Bounds on ground-state correlations in the ionic Hubbard model on the square lattice at n = 2/3

Spin-½ electrons move on an infinite two-dimensional lattice with sites A and B in each cell. Each cell's bonds, with the far end's cell offset in brackets, are A–B, B–A(1,0), B–A(0,1), B–A(1,1). Each site has four bonds.

  H = −Σ_bonds t T_ij + Σ_sites [U d_i + ε n_i],

with T_ij = Σ_σ (c†_iσ c_jσ + h.c.), n_i = n_i↑ + n_i↓ and d_i = n_i↑ n_i↓. Here t = 1 and U = 10; ε = 3 on A; ε = −3 on B. There are n = 2/3 electrons per site, or 4/3 per cell, and e is the ground-state energy per site. What can be proved about ⟨n(A00)⟩ and ⟨d(B00)⟩ and about other local means, in any ground state averaged over the translations and point symmetries of H? Sites are named by position, so B10 is site B of cell (1,0).

Bounds and proved ranges are rounded outwards (lower ends down, upper ends up). Percentages and ratios come from the printed numbers.

Averaging also over spin rotations changes none of the means bounded here. The state's expectation values (moments) have the given density, and obey four more kinds of constraint. Minimizing and maximizing a mean over all symmetric moments that do so is a semidefinite program, whose dual certifies the range.

Positivity: ⟨O†O⟩ ≥ 0 for every O on one bond, and for all linear combinations of the following. Operators are taken from windows: those of radius 0 to 3, counted in bonds, around the site B00 hold 1, 5, 13 and 25 sites. The largest supplies c_i; b_i. That of radius 1 supplies S_i; {n_i, n_i²}; c_i c_i; c†_i c_j; c_i c_j; ñ_i c_j; S_i c_j; c†_i c_j c_j; S_i S_j; c†_i c_j c_k; S_i c_l. Here a pair i, j is a bond; a triple i, j, k is any three connected sites; l is two bonds from i; ñ_i = n_i − 1; b_iσ = (2n_i,−σ − 1)c_iσ; S is the spin. Adjoints and all spin components are included. Positivity is also imposed for all O on the sites B00 A01 B01 A11. These involve 827 moments and give e ≥ −1.751.

Energy: a ground state lies below every trial state. Uncorrelated sites, filled at random so as to minimize just the on-site terms, have energy −1. A Hartree–Fock state (local spins up to 0.43, a net spin of 0.17 per site) gives e ≤ −1.505. Separate strips holding 7/8 of the bonds, in matrix-product states of bond dimension 120, give e ≤ −1.539. So the moments' energy is held below −1.539.

Stationarity: ⟨[H, O]⟩ = 0 for every number-conserving O. A search among O of low degree gave 21 independent equations with no new moments, raising the bound to −1.742. Examples follow. We write P_ij = c†_i↑ c†_i↓ c_j↓ c_j↑ + h.c., X_ij = Σ_σ (c†_iσ c_jσ + h.c.) n_i,−σ, Y_ij = Σ_σ (c†_iσ c_jσ + h.c.)(n_i,−σ − n_j,−σ)², S_ij = ½ c†_i σ c_j + h.c. (σ being the Pauli matrices) and R_kij = c†_k↑ c†_k↓ (c_i↓ c_j↑ + c_j↓ c_i↑) + h.c.
O = Σ_σ c†_iσ c_jσ − h.c., with i = B11, j = A11, gives after merging equivalent terms
  −2⟨n(A11)⟩ + 2⟨n(B11)⟩ − 6⟨T(A11,B11)⟩ − 10⟨X(A11,B11)⟩ + 10⟨X(B11,A11)⟩ − 2⟨T(A11,A12)⟩ − ⟨T(A11,A22)⟩ + 2⟨T(B01,B11)⟩ + ⟨T(B00,B11)⟩ = 0.
Without stationarity, the moments found at the lowest and highest ⟨n(A00)⟩ make it 2.69 and −2.53.
O = Σ_σ n_i,−σ c†_iσ c_jσ − h.c., with i = B11, j = A11, gives after merging equivalent terms
  4⟨d(B11)⟩ − ⟨n(A11) n(B11)⟩ + 4⟨S(A11)·S(B11)⟩ + 2⟨P(A11,B11)⟩ − 5⟨X(A11,B11)⟩ − ⟨X(B11,A11)⟩ + 5⟨Y(A11,B11)⟩ + 2⟨X(B01,B11)⟩ + ⟨X(B00,B11)⟩ − ⟨n(B11) T(A11,A12)⟩ + 4⟨S(B11)·S(A11,A12)⟩ + 2⟨R(B11,A11,A12)⟩ − 0.5⟨n(B11) T(A11,A22)⟩ + 2⟨S(B11)·S(A11,A22)⟩ + ⟨R(B11,A11,A22)⟩ = 0.
Without stationarity, the moments found at the lowest and highest ⟨n(A00)⟩ make it 1.74 and −0.63.
O = Σ_σ n_i,−σ c†_iσ c_jσ − h.c., with i = A11, j = B11, gives after merging equivalent terms
  4⟨d(A11)⟩ − ⟨n(A11) n(B11)⟩ + 4⟨S(A11)·S(B11)⟩ + 2⟨P(A11,B11)⟩ + 11⟨X(A11,B11)⟩ − 5⟨X(B11,A11)⟩ + 5⟨Y(A11,B11)⟩ + 2⟨X(A11,A12)⟩ + ⟨X(A11,A22)⟩ − ⟨n(A11) T(B01,B11)⟩ + 4⟨S(A11)·S(B01,B11)⟩ + 2⟨R(A11,B01,B11)⟩ − 0.5⟨n(A11) T(B00,B11)⟩ + 2⟨S(A11)·S(B00,B11)⟩ + ⟨R(A11,B00,B11)⟩ = 0.
Without stationarity, the moments found at the lowest and highest ⟨n(A00)⟩ make it −0.21 and 0.16.

Stability: the state is a ground state of H − μN for some chemical potential μ, so ⟨O†[H − μN, O]⟩ ≥ 0. This is imposed for linear combinations of one-site operators from the window of radius 1. Since μ is unknown, they have to conserve N. For Hermitian O it is the sum rule ⟨[O, [H, O]]⟩ ≥ 0:
  O = d(A00) gives 4⟨X(A00,B00)⟩ ≥ 0;
  O = n(A00) gives 4⟨T(A00,B00)⟩ ≥ 0.

The table has the proved ranges as constraints are added, and then as some are weakened again.
constraints | ⟨n(A00)⟩ | ⟨d(B00)⟩ | seconds
single bonds and energy | 0.072 to 0.811 | 0.000 to 0.347 | <0.1
positivity and energy | 0.177 to 0.517 | 0.003 to 0.189 | 11
+ stationarity | 0.259 to 0.415 | 0.030 to 0.136 | 11
+ stability | 0.259 to 0.415 | 0.030 to 0.136 | 11
all four, with the mean-field ceiling −1.505 | 0.250 to 0.426 | 0.024 to 0.145 | 11
no energy ceiling | 0.033 to 1.258 | 0.000 to 0.527 | 11
no energy ceiling and no stability | 0.029 to 1.325 | 0.000 to 0.574 | 11
For ⟨n(A00)⟩, stationarity narrows the range by 54%. With no ceiling it is 7.9 times as wide, and there stability cuts 5.5% of the range. For ⟨d(B00)⟩, stationarity narrows the range by 43%. With no ceiling it is 5.0 times as wide, and there stability cuts 8.2% of the range.

With all constraints, the proved ranges are these, beside uncertified values.
mean | bonds apart | proved range | best trial state | mean field
⟨n(A00)⟩ | 0 | 0.259 to 0.415 | 0.316 | 0.292
⟨n(B00)⟩ | 0 | 0.918 to 1.075 | 1.017 | 1.042
⟨d(B00)⟩ | 0 | 0.030 to 0.136 | 0.070 | 0.087
⟨d(A00)⟩ | 0 | 0.000 to 0.037 | 0.004 | 0.012
⟨T(A00,B00)⟩ | 1 | 0.384 to 0.628 | 0.428 | 0.438
⟨T(A00,A01)⟩ | 2 | −0.171 to 0.435 | 0.231 | 0.309
⟨T(A00,A11)⟩ | 2 | −0.336 to 0.457 | 0.099 | 0.141
⟨S(A00)·S(B00)⟩ | 1 | −0.174 to 0.020 | −0.069 | −0.059
⟨S(A00)·S(A01)⟩ | 2 | −0.126 to 0.066 | −0.005 | 0.002
⟨S(A00)·S(A11)⟩ | 2 | −0.198 to 0.078 | 0.0002 | 0.008
⟨n(A00) n(B00)⟩ | 1 | 0.226 to 0.382 | 0.300 | 0.280
⟨n(A00) n(A01)⟩ | 2 | 0.002 to 0.312 | 0.083 | 0.067
⟨n(A00) n(A11)⟩ | 2 | 0.000 to 0.347 | 0.093 | 0.081
⟨P(A00,B00)⟩ | 1 | −0.012 to 0.042 | 0.012 | 0.024

The sign of the spin correlation is left open for ⟨S(A00)·S(B00)⟩, ⟨S(A00)·S(A01)⟩ and ⟨S(A00)·S(A11)⟩. The ranges prove, for instance, ⟨n(B00)⟩ > ⟨n(A00)⟩. They exclude none of the mean-field values. The energy itself is known to 38% of the 0.539 gained over the uncorrelated sites: −1.742 ≤ e ≤ −1.539.